Charge transfer with three strictly correlated electrons on 7 sites of a square lattice

A finite lattice model has three electrons, at most one per site. The sites are A (0,0), B (1,0), C (2,0), D (0,1), E (2,1), F (2,2), G (3,2):

  A B C
  D   E
      F G

The softened Coulomb pair energy 200/√(r² + 2) is rounded to w = 115, 100, 82, 76, 63, 58, 52 at squared distances r² = 1, 2, 4, 5, 8, 10, 13. For 0 ≤ x ≤ 0.8 the mean occupations are ρ = A x, B 0.1 + x, C 0.4, D 0.2, E 0.5, F 0.8 − x, G 1 − x. A plan is a mixture of configurations (lists of occupied sites) with these means, and V(x) is the least mean repulsion of any plan.

The pair energies are
    B   C   D   E   F   G
A 115  82 115  76  63  52
B     115 100 100  76  63
C          76 115  82  76
D              82  76  58
E                 115 100
F                     115

Lower bounds. For a potential u on the sites, let c be the least of repulsion minus summed u over the 35 configurations. Averaging over a plan gives V(x) ≥ c + Σ u_i ρ_i(x), a line of slope u_A + u_B − u_F − u_G. Each u below is optimal at the stated x, and a configuration that attains c is in brackets.
1. At x = 0, u = (0, 37, 56, 14, 113, 104, 76) has c = 254 − 217 = 37 (AEF) and Σuρ = 244.6 − 143x, so V ≥ 281.6 − 143x.
2. At x = 0.8, u = (58, 102, 82, 37, 61, 17, 0) has c = 312 − 242 = 70 (ABC) and Σuρ = 94.5 + 143x, so V ≥ 164.5 + 143x.
3. Lines 1 and 2 cross at x ≈ 0.41, where u = (12, 47, 36, 19, 61, 24, 0) has c = 227 − 72 = 155 (ACF) and Σuρ = 72.6 + 35x, so V ≥ 227.6 + 35x.
4. Lines 1 and 3 cross at x ≈ 0.30, where u = (0, 35, 54, 7, 79, 70, 46) has c = 227 − 124 = 103 (ACF) and Σuρ = 168 − 81x, so V ≥ 271 − 81x.
5. Lines 2 and 3 cross at x ≈ 0.58, where u = (28, 72, 52, 19, 61, 17, 0) has c = 291 − 161 = 130 (ABE) and Σuρ = 75.9 + 83x, so V ≥ 205.9 + 83x.
6. Lines 1 and 4 cross at x ≈ 0.17, where u = (0, 35, 54, 12, 86, 77, 51) has c = 254 − 163 = 91 (AEF) and Σuρ = 183.1 − 93x, so V ≥ 274.1 − 93x.
7. Lines 3 and 4 cross at x ≈ 0.37, where u = (0, 35, 24, 7, 49, 40, 16) has c = 227 − 64 = 163 (ACF) and Σuρ = 87 − 21x, so V ≥ 250 − 21x.
8. Lines 3 and 5 cross at x ≈ 0.45, where u = (28, 63, 43, 19, 61, 17, 0) has c = 291 − 152 = 139 (ABE) and Σuρ = 71.4 + 74x, so V ≥ 210.4 + 74x.
9. Lines 2 and 5 cross at x = 0.69, where u = (46, 90, 70, 37, 61, 17, 0) has c = 291 − 197 = 94 (ABE) and Σuρ = 88.5 + 119x, so V ≥ 182.5 + 119x.
10. Lines 4 and 6 cross at x ≈ 0.26, where u = (0, 35, 54, 7, 81, 72, 46) has c = 227 − 126 = 101 (ACF) and Σuρ = 170.6 − 83x, so V ≥ 271.6 − 83x.
11. Lines 3 and 8 cross at x ≈ 0.44, where u = (19, 54, 43, 19, 61, 17, 0) has c = 227 − 79 = 148 (ACF) and Σuρ = 70.5 + 56x, so V ≥ 218.5 + 56x.

Upper bounds. At both ends, and wherever the highest line changes, a plan attains it:
x = 0: 0.4 CFG + 0.3 EFG + 0.2 DEG + 0.1 BFG costs 0.4·273 + 0.3·330 + 0.2·240 + 0.1·254 = 281.6.
Lines 1 and 6, x = 7.5/50 = 0.15: 0.4 CFG + 0.2 DEG + 0.15 AEF + 0.15 BEG + 0.1 BFG costs 0.4·273 + 0.2·240 + 0.15·254 + 0.15·263 + 0.1·254 = 260.15.
Lines 6 and 10, x = 2.5/10 = 0.25: 0.25 BEG + 0.2 AEG + 0.2 CDF + 0.2 CFG + 0.1 BFG + 0.05 AEF costs 0.25·263 + 0.2·228 + 0.2·234 + 0.2·273 + 0.1·254 + 0.05·254 = 250.85.
Lines 10 and 4, x = 0.6/2 = 0.3: 0.3 BEG + 0.2 AEG + 0.2 CDF + 0.1 ACF + 0.1 BFG + 0.1 CFG costs 0.3·263 + 0.2·228 + 0.2·234 + 0.1·227 + 0.1·254 + 0.1·273 = 246.7.
Lines 4 and 7, x = 21/60 = 0.35: 0.35 BEG + 0.2 ACF + 0.15 AEG + 0.15 CDF + 0.1 BFG + 0.05 CDG costs 0.35·263 + 0.2·227 + 0.15·228 + 0.15·234 + 0.1·254 + 0.05·210 = 242.65.
Lines 7 and 3, x = 22.4/56 = 0.4: 0.4 BEG + 0.3 ACF + 0.1 AEG + 0.1 BDG + 0.1 CDF costs 0.4·263 + 0.3·227 + 0.1·228 + 0.1·221 + 0.1·234 = 241.6.
Lines 3 and 11, x = 9.1/21 = 13/30: 11/30 ACF + 11/30 BEG + 0.1 BDG + 1/15 AEG + 1/15 BDE + 1/30 CDG costs (11/30)·227 + (11/30)·263 + 0.1·221 + (1/15)·228 + (1/15)·282 + (1/30)·210 = 7283/30.
Lines 11 and 8, x = 8.1/18 = 0.45: 0.35 ACF + 0.35 BEG + 0.1 BDE + 0.1 BDG + 0.05 ACG + 0.05 AEG costs 0.35·227 + 0.35·263 + 0.1·282 + 0.1·221 + 0.05·210 + 0.05·228 = 243.7.
Lines 8 and 5, x = 4.5/9 = 0.5: 0.3 ACF + 0.3 BEG + 0.1 ABE + 0.1 ACG + 0.1 BDE + 0.1 BDG costs 0.3·227 + 0.3·263 + 0.1·291 + 0.1·210 + 0.1·282 + 0.1·221 = 247.4.
Lines 5 and 9, x = 23.4/36 = 0.65: 0.4 ABE + 0.15 ACF + 0.15 BCG + 0.1 ACG + 0.1 BDE + 0.1 BDG costs 0.4·291 + 0.15·227 + 0.15·254 + 0.1·210 + 0.1·282 + 0.1·221 = 259.85.
Lines 9 and 2, x = 18/24 = 0.75: 0.5 ABE + 0.2 BCD + 0.1 ABG + 0.1 ACG + 0.05 ACF + 0.05 BCG costs 0.5·291 + 0.2·291 + 0.1·230 + 0.1·210 + 0.05·227 + 0.05·254 = 271.75.
x = 0.8: 0.5 ABE + 0.2 BCD + 0.1 ABC + 0.1 ABG + 0.1 ACG costs 0.5·291 + 0.2·291 + 0.1·312 + 0.1·230 + 0.1·210 = 278.9.
Mixing neighbouring plans attains it in between, so V is exact throughout. Its greatest sag below its end-to-end chord is 38.65, and relative to that the largest gap was 49% with 2 lines, 21% with 3, 16% with 4, 3.7% with 5 to 8 and 0.42% with 9 or 10.

At a kink two potentials are optimal, so their difference stops a combination of counts n from fluctuating:
x | slope | in every optimal plan
0.15 | −143 → −93 | 2n(A) − 23n(G) − 25n(EF) = −48, and also n(EFG) = 2
0.25 | −93 → −83 | n(ABC) = 1
0.3 | −83 → −81 | n(EF) = 1
0.35 | −81 → −21 | n(ABD) = 1
0.4 | −21 → 35 | n(FG) = 1
13/30 | 35 → 56 | n(ABC) − n(F) = 1
0.45 | 56 → 74 | n(AB) = 1
0.5 | 74 → 83 | n(BC) = 1
0.65 | 83 → 119 | n(EFG) = 1
0.75 | 119 → 143 | n(ABC) = 2
For any bias b between −81 and −21, V(x) − bx is least at x = 0.35.